First hole band in a continuum model of twisted bilayer WS₂ at 3.7°

Take a moiré period of 4.9 nm and a mass of 0.4 mₑ, rounded so that a wave p = (h, j), in reciprocal vectors 60° apart, costs 209|p|² = 209(h² + hj + j²) meV. Summing over g = (1, 0), (−1, 1), (0, −1), and with illustrative couplings, one valley's holes see −10 Σ cos(g·r + 145°) in layer 1 and −10 Σ cos(g·r − 145°) in layer 2. Tunnelling out of layer 2 multiplies by −18 Σ exp(iq·r), over q = (−1/3, −1/3), (2/3, −1/3), (−1/3, 2/3). Bloch vector k has p = k + G + K in layer 1 and k + G − K in layer 2, with K = (1/3, 1/3). G is any reciprocal vector. With bands E₁(k) ≤ E₂(k) ≤ …, bound the first one's width W and the gap Δ = min E₂ − max E₁, and test whether the band is topological.

Bounds not marked as approximate are rounded outwards (lower ones down, upper ones up), scaled squared distances up and margins down. Percentages and bounds on W and Δ come from the printed numbers.

The potential is at least −27.2 and the tunnelling at most 54 in norm, so H ≥ 209|p|² − 81.2. Using that on the waves beyond a cutoff, in the Schur complement, gives a lower matrix to set against Ritz's. At Γ and ±K, combine each wave with its turns by 120°, which takes (1, 0) to (−1, 1), and by 240°, weighted by 1, ωᵐ and ω²ᵐ, with ω = exp(2πi/3). H conserves this rotation index m, and the waves with |p|² ≤ 1/3 give these small matrices:

k | m | layer: diagonal entry | size of coupling | lowest level ≤ | with more waves
Γ | 0 | 1: 209/3 − 10 cos 145° ≈ 77.86; 2: 209/3 − 10 cos 145° ≈ 77.86 | 36 | 41.9 | [41.3, 41.4]
Γ | 1 | 1: 209/3 − 10 cos 265° ≈ 70.54; 2: 209/3 − 10 cos 265° ≈ 70.54 | 18 | 52.6 | [50.8, 50.9]
Γ | 2 | 1: 209/3 − 10 cos 25° ≈ 60.604; 2: 209/3 − 10 cos 25° ≈ 60.604 | 18 | 42.7 | [42.1, 42.2]
K | 0 | 1: 209/3 − 10 cos 145° ≈ 77.86; 2: 0 | 18√3 | −10.9 | [−11.2, −11.1]
K | 1 | 1: 209/3 − 10 cos 25° ≈ 60.604 | – | 60.7 | [56.1, 56.2]
K | 2 | 1: 209/3 − 10 cos 265° ≈ 70.54 | – | 70.6 | [65.8, 65.9]

Inversion with the layers swapped gives −K the levels of K, with the same m. In the whole zone |k| ≤ 1/√3, and one lower matrix serves for all levels below 58 if the omitted waves lie higher:

waves | omitted waves at least | upper − lower for E₁ and E₂ at the corners
24 | 209(√(13/3) − 1/√3)² − 81.2 ≈ 392 | up to about 0.027

The symmetry k → −k, the rotations and a mirror with complex conjugation leave 1/12 of the zone, a triangle with corners Γ = (0, 0), M = (1/2, 0) and K = (1/3, 1/3). Cut it into cells, and let μ ≤ E₁ be the lower matrix's least eigenvalue. For any point c, μ − 209|k − c|² is concave in k, so its least value at the corners bounds the whole cell. With rounded entries, four triangles give E₁ ≥ −11.7:

corners | μ there | c | 209 × squared distance to c | least difference
Γ, M, (1/6, 1/6) | 41.3, −3.9, 3.1 | (0.4, 0.05) | 38.2, 1.6, 8.6 | −5.5
(1/6, 1/6), (1/3, 1/12), K | 3.1, −2.3, −11.2 | (0.33, 0.29) | 13.0, 8.8, 0.5 | −11.7
(1/3, 1/12), (5/12, 1/6), K | −2.3, −8.2, −11.2 | (0.33, 0.29) | 8.8, 2.6, 0.5 | −11.7
(1/3, 1/12), M, (5/12, 1/6) | −2.3, −3.9, −8.2 | (0.42, 0.17) | 4.8, 4.6, 0.1 | −8.5

From above, freeze each cell's lowest state at its centre. Its energy is convex in k, so the corners prove E₁ ≤ 44.6:

corners | frozen state's energy there
Γ, (1/4, 0), (1/12, 1/12) | 44.6, 10.2, 22.3
(1/12, 1/12), (1/4, 0), (1/6, 1/6) | 21.4, 11.5, 4.5
(1/6, 1/6), M, K | 4.2, 2.0, −9.2
(1/4, 0), M, (1/6, 1/6) | 9.8, −2.2, 7.0

E₂ is bounded from below like E₁, after adding to the lower matrix a large multiple of the projector on the centre's lowest state, which has rank one. Conversely, E₁ ≤ −11.196 at K, E₁ ≥ 41.361 at Γ and E₂ ≤ 25.260 at M, so Δ ≤ −16.101 and W ≥ 52.557. The slack is the distance to that, as a share of it. Now bisect the worst cell repeatedly, each half keeping its parent's bound if that is better. Here the corner values and distances aren't rounded.

triangles, at most | min E₁ ≥ | max E₁ ≤ | min E₂ ≥ | W ≤ | slack | time
4 | −11.6 | 44.6 | 20.7 | 56.2 | 6.9% | 59 ms
16 | −11.202 | 41.424 | 25.210 | 52.626 | 0.13% | 0.3 s

So 52.557 ≤ W ≤ 52.626 and −16.214 ≤ Δ ≤ −16.101 meV. The bands overlap in energy, so these bounds don't show that band 1 is separate, or decide its Chern number.

As the bias (half of which is added to layer 1, and half taken from the last layer) varies from its 0 meV, these are the lowest state's m and the least margin by which it lies below the next:

bias | Γ | K | −K
0 | 0, by 0.70 | 0, by 67 | 0, by 67
5 | 0, by 0.72 | 0, by 71 | 0, by 63
15 | 0, by 0.014 | 0, by 80 | 0, by 54
40 | 2, by 3.1 | 0, by 102 | 0, by 34
80 | 2, by 7.5 | 0, by 138 | 0, by 10

So bands 1 and 2 touch at Γ between 15 and 40.